Free energy of the four-state Potts ferromagnet on the triangular lattice

The infinite triangular lattice has a site at each integer (x,y). Bonds join sites that differ by (1,0), (0,1) or (1,−1). Each site has one of the colours a, b, c, d, and δᵢⱼ is 1 for equal colours and 0 otherwise. The Boltzmann weight has a factor 2^δᵢⱼ for each bond. Z sums these weights on a box of N sites with free boundaries. Bound p = lim (ln Z)/N, which is −βf per site.

Bounds are rounded outwards (lower ones down, upper ones up). Gaps and percentages come from the printed numbers.

Give the states a, b, c, d independent probabilities (1/44, 1/44, 41/44, 1/44) on every site. By Gibbs–Bogoliubov, p is at least any state's entropy plus its mean log weight, here 0.3238 + 2.6095 ln 2, so p ≥ 2.1325.

Order the sites by y, then x, and write the weight as a product of one factor W per site, which depends on that site and on a few earlier ones, its shield. Summing over the last site turns its W into a number R(shield), and so on backwards, so each site multiplies Z by between min R and max R. Moving a positive factor from some sites in one W to their translates in another leaves p unchanged, and can make R more even. Site 0 is the origin, and its shield is the first k of 1, 2, … = (−1,0), (1,−1), (0,−1), (2,−1), (3,−1), (−2,0), (4,−1), (−3,0). Shield states are listed up to permuting the colours.

With nothing moved, only the sites that interact with site 0 matter.
W = 2^(δ₀₁ + δ₀₂ + δ₀₃), so R(aaa) = 8 + 3 = 11, R(aab) = R(aba) = R(abb) = 4 + 2 + 2 = 8, R(abc) = 3×2 + 1 = 7.
Hence 7 ≤ e^p ≤ 11, and 1.945 ≤ p ≤ 2.398.

At k = 3, move factors from 1,3 to 0,2 and 2,3 to 0,1.
W = 2^(δ₀₁ + δ₀₂ + δ₀₃) · (11/9)^(δ₀₁ + δ₀₂ − δ₁₃ − δ₂₃), so R(aaa) = 8 + 3×81/121 = 1211/121, R(aab) = 484/81 + 2 + 2 = 808/81, R(aba) = R(abb) = 4 + 2 + 2×9/11 = 84/11, R(abc) = 2×22/9 + 2 + 1 = 71/9.
Hence 84/11 ≤ e^p ≤ 1211/121, and 2.032 ≤ p ≤ 2.304.

At k = 4, move factors from 1,2 to 0,4; 1,3 to 0,2; 2,3 to 0,1 and 2,4 to 1,0.
W = 2^(δ₀₁ + δ₀₂ + δ₀₃) · (4/3)^(δ₀₄ − δ₁₂) · (5/4)^(δ₀₁ + δ₀₂ − δ₁₃ − δ₂₃) · (13/12)^(δ₀₁ − δ₂₄), so R(aaaa) = 3032/325, R(aaab) = 81/10, R(aaba) = 469/52, R(aabb) = 549/64, R(aabc) = 533/64, R(abaa) = 52/9 + 2 + 2×4/5 = 422/45, R(abab) = 4 + 32/13 + 2×48/65 = 516/65, R(abac) = 41/5, R(abba) = 382/45, R(abbb) = 42/5, R(abbc) = 241/30, R(abca) = 82/9, R(abcb) = 217/26, R(abcc) = 71/8, R(abcd) = 205/24.
Hence 516/65 ≤ e^p ≤ 422/45, and 2.071 ≤ p ≤ 2.239.

Next, arbitrary moved factors are optimized for each side separately, the lower one by a local search. The upper bound is then the Markov entropy decomposition, which replaces the entropy per site by that of a site given its shield. Gaps are relative to Δ = p − 1.9062, the gain over uniformly random states, which is 0.255 at the midpoint of the best bounds.
k | shield states | p ≥ | p ≤ | gap/Δ | time
3 | 5 | 2.143 | 2.303 | 63% | 0.2 s
4 | 15 | 2.146 | 2.218 | 28% | 0.3 s
5 | 51 | 2.147 | 2.208 | 24% | 0.4 s
6 | 187 | 2.148 | 2.187 | 15% | 0.8 s
7 | 715 | 2.148 | 2.179 | 12% | 4 s
8 | 2,795 | 2.148 | 2.174 | 10% | 52 s

Adding (2,−1) at k = 4 divides the gap by 2.2, while adding (3,−1) at k = 5 removes 15% of it. The Bethe approximation, 2.1423, lies 2.2% of Δ below the best lower bound. At k = 6, the upper bound is 2.398 with nothing moved, no better with one-site factors, 2.199 with pairs, 2.190 with triples and 2.187 with four-site factors, as with all factors.

The local distribution that attains the k = 8 upper bound has, uncertified, ⟨δᵢⱼ⟩ = 0.717, against 0.870 in the product state. With the weight 2^(δᵢⱼ) changed to w^(δᵢⱼ), w = 3/2 gives p ≤ 1.751 and w = 8/3 gives p ≤ 2.953. As p is convex in ln w, with slope 3⟨δᵢⱼ⟩, chords to p ≥ 2.148 prove 0.45 ≤ ⟨δᵢⱼ⟩ ≤ 0.94, averaged over bonds. For the entropy s = p − 3⟨δᵢⱼ⟩ ln(2) that means 0.19 ≤ s ≤ 1.24, out of ln 4 = 1.386.